Local energies for the spin-1 XXZ model on a star with four arms

The bonds ⟨ij⟩ are 1–2, 1–3, 1–4, 1–5. H = Σ J [SᵢˣSⱼˣ + SᵢʸSⱼʸ + Δ SᵢᶻSⱼᶻ], in the sector whose total Sᶻ is N below its maximum. Enclose the lowest eigenvalue E₀ for
  (a) N = 4; J = 2; Δ = 0
  (b) N = 4; J = 2; Δ = −2
  (c) N = 4; J = 2; Δ = 1

Bounds are rounded outwards (lower ones down, upper ones up). Percentages come from the rounded numbers as printed.

(a) Turn site 1 by π about z, which reverses the sign of the transverse terms (Marshall). Label each site by its number m of steps down from Sᶻ = 1, and write each coefficient as ψ times the root of the product of the binomial coefficients C(2, m). No off-diagonal element is positive, so by Perron–Frobenius some ground state is nonnegative and has every symmetry. Up to the site permutations (2 3 4 5) and (2 3), the amplitudes (with their weights) are ψ₁ on 22000 (4), ψ₂ on 21100 (24), ψ₃ on 12100 (48), ψ₄ on 11110 (64), ψ₅ on 02200 (6), ψ₆ on 02110 (48), ψ₇ on 01111 (16). The weight w counts the configurations that share an amplitude, times that product. H is symmetric for the squared norm Σ wψ², and ⟨H⟩ = Σ wψ(Hψ)/Σ wψ². On the amplitudes, H acts as
  (Hψ)₁ = −12ψ₃
  (Hψ)₂ = −4ψ₃ − 8ψ₄
  (Hψ)₃ = −ψ₁ − 2ψ₂ − ψ₅ − 4ψ₆
  (Hψ)₄ = −3ψ₂ − 3ψ₆ − 2ψ₇
  (Hψ)₅ = −8ψ₃
  (Hψ)₆ = −4ψ₃ − 4ψ₄
  (Hψ)₇ = −8ψ₄
The row sums are −12, −12, −8, −8, −8, −8, −8, so E₀ ≥ −12 (Gershgorin).

For any positive ψ, the lowest level is a weighted average of the entry-by-entry ratios Hψ/ψ, as the overlap of ψ with that nonnegative ground state shows. So the least ratio is a lower bound (Barta), while ⟨H⟩ is an upper bound. ψ = (4, 4, 3, 3, 3, 3, 3) gives Hψ = (−36, −36, −27, −27, −24, −24, −24), with ratios −9, −9, −9, −9, −8, −8, −8. The least gives E₀ ≥ −9, and ⟨H⟩ = (−576 − 3456 − 3888 − 5184 − 432 − 3456 − 1152)/(64 + 384 + 432 + 576 + 54 + 432 + 144) = −1296/149 ≤ −8.6979.

ψ = (18, 18, 13, 13, 12, 12, 12) gives Hψ = (−156, −156, −114, −114, −104, −104, −104), with ratios of about −8.67, −8.67, −8.77, −8.77, −8.67, −8.67, −8.67. The least gives E₀ ≥ −114/13 ≥ −8.7693, and ⟨H⟩ = (−11232 − 67392 − 71136 − 94848 − 7488 − 59904 − 19968)/(1296 + 7776 + 8112 + 10816 + 864 + 6912 + 2304) = −741/85 ≤ −8.7176.

ψ = (84, 84, 61, 61, 56, 56, 56) gives Hψ = (−732, −732, −532, −532, −488, −488, −488), with ratios of about −8.71, −8.71, −8.72, −8.72, −8.71, −8.71, −8.71. The least gives E₀ ≥ −532/61 ≥ −8.7214, and ⟨H⟩ = (−245952 − 1475712 − 1557696 − 2076928 − 163968 − 1311744 − 437248)/(28224 + 169344 + 178608 + 238144 + 18816 + 150528 + 50176) ≤ −8.7177.

Hence −8.7214 ≤ E₀ ≤ −8.7177, a gap of 0.042% of the trial energy's depth below the best unsymmetrized configuration (at 0). Numerically (uncertified) E₀ ≈ −8.71780, so the lower bound has 97% of the slack.

(b) Now
  (Hψ)₁ = 8ψ₁ − 12ψ₃
  (Hψ)₂ = 8ψ₂ − 4ψ₃ − 8ψ₄
  (Hψ)₃ = −ψ₁ − 2ψ₂ − ψ₅ − 4ψ₆
  (Hψ)₄ = −3ψ₂ − 3ψ₆ − 2ψ₇
  (Hψ)₅ = −8ψ₃
  (Hψ)₆ = −4ψ₃ − 4ψ₄
  (Hψ)₇ = −8ψ₄
The row sums are −4, −4, −8, −8, −8, −8, −8, so E₀ ≥ −8.

ψ = (14, 14, 18, 18, 19, 19, 19) gives Hψ = (−104, −104, −137, −137, −144, −144, −144), with ratios of about −7.43, −7.43, −7.61, −7.61, −7.58, −7.58, −7.58. The least gives E₀ ≥ −137/18 ≥ −7.6112, and ⟨H⟩ = (−5824 − 34944 − 118368 − 157824 − 16416 − 131328 − 43776)/(784 + 4704 + 15552 + 20736 + 2166 + 17328 + 5776) ≤ −7.5840.

ψ = (57, 57, 74, 74, 78, 78, 78) gives Hψ = (−432, −432, −561, −561, −592, −592, −592), with ratios of about −7.58, −7.58, −7.58, −7.58, −7.59, −7.59, −7.59. The least gives E₀ ≥ −296/39 ≥ −7.5898, and ⟨H⟩ = (−98496 − 590976 − 1992672 − 2656896 − 277056 − 2216448 − 738816)/(12996 + 77976 + 262848 + 350464 + 36504 + 292032 + 97344) ≤ −7.5841.

Hence −7.5898 ≤ E₀ ≤ −7.5841, a gap of 0.075% of the trial energy's depth below the best unsymmetrized configuration (at 0). Numerically E₀ ≈ −7.58418, so the lower bound has 99% of the slack.

(c) Now
  (Hψ)₁ = −4ψ₁ − 12ψ₃
  (Hψ)₂ = −4ψ₂ − 4ψ₃ − 8ψ₄
  (Hψ)₃ = −ψ₁ − 2ψ₂ − ψ₅ − 4ψ₆
  (Hψ)₄ = −3ψ₂ − 3ψ₆ − 2ψ₇
  (Hψ)₅ = −8ψ₃
  (Hψ)₆ = −4ψ₃ − 4ψ₄
  (Hψ)₇ = −8ψ₄
The row sums are −16, −16, −8, −8, −8, −8, −8, so E₀ ≥ −16.

ψ = (2, 2, 1, 1, 1, 1, 1) gives Hψ = (−20, −20, −11, −11, −8, −8, −8), with ratios −10, −10, −11, −11, −8, −8, −8. The least gives E₀ ≥ −11, and ⟨H⟩ = (−160 − 960 − 528 − 704 − 48 − 384 − 128)/(16 + 96 + 48 + 64 + 6 + 48 + 16) = −208/21 ≤ −9.9047.

ψ = (10, 10, 5, 5, 4, 4, 4) gives Hψ = (−100, −100, −50, −50, −40, −40, −40), and the ratios are all equal, so E₀ = −10.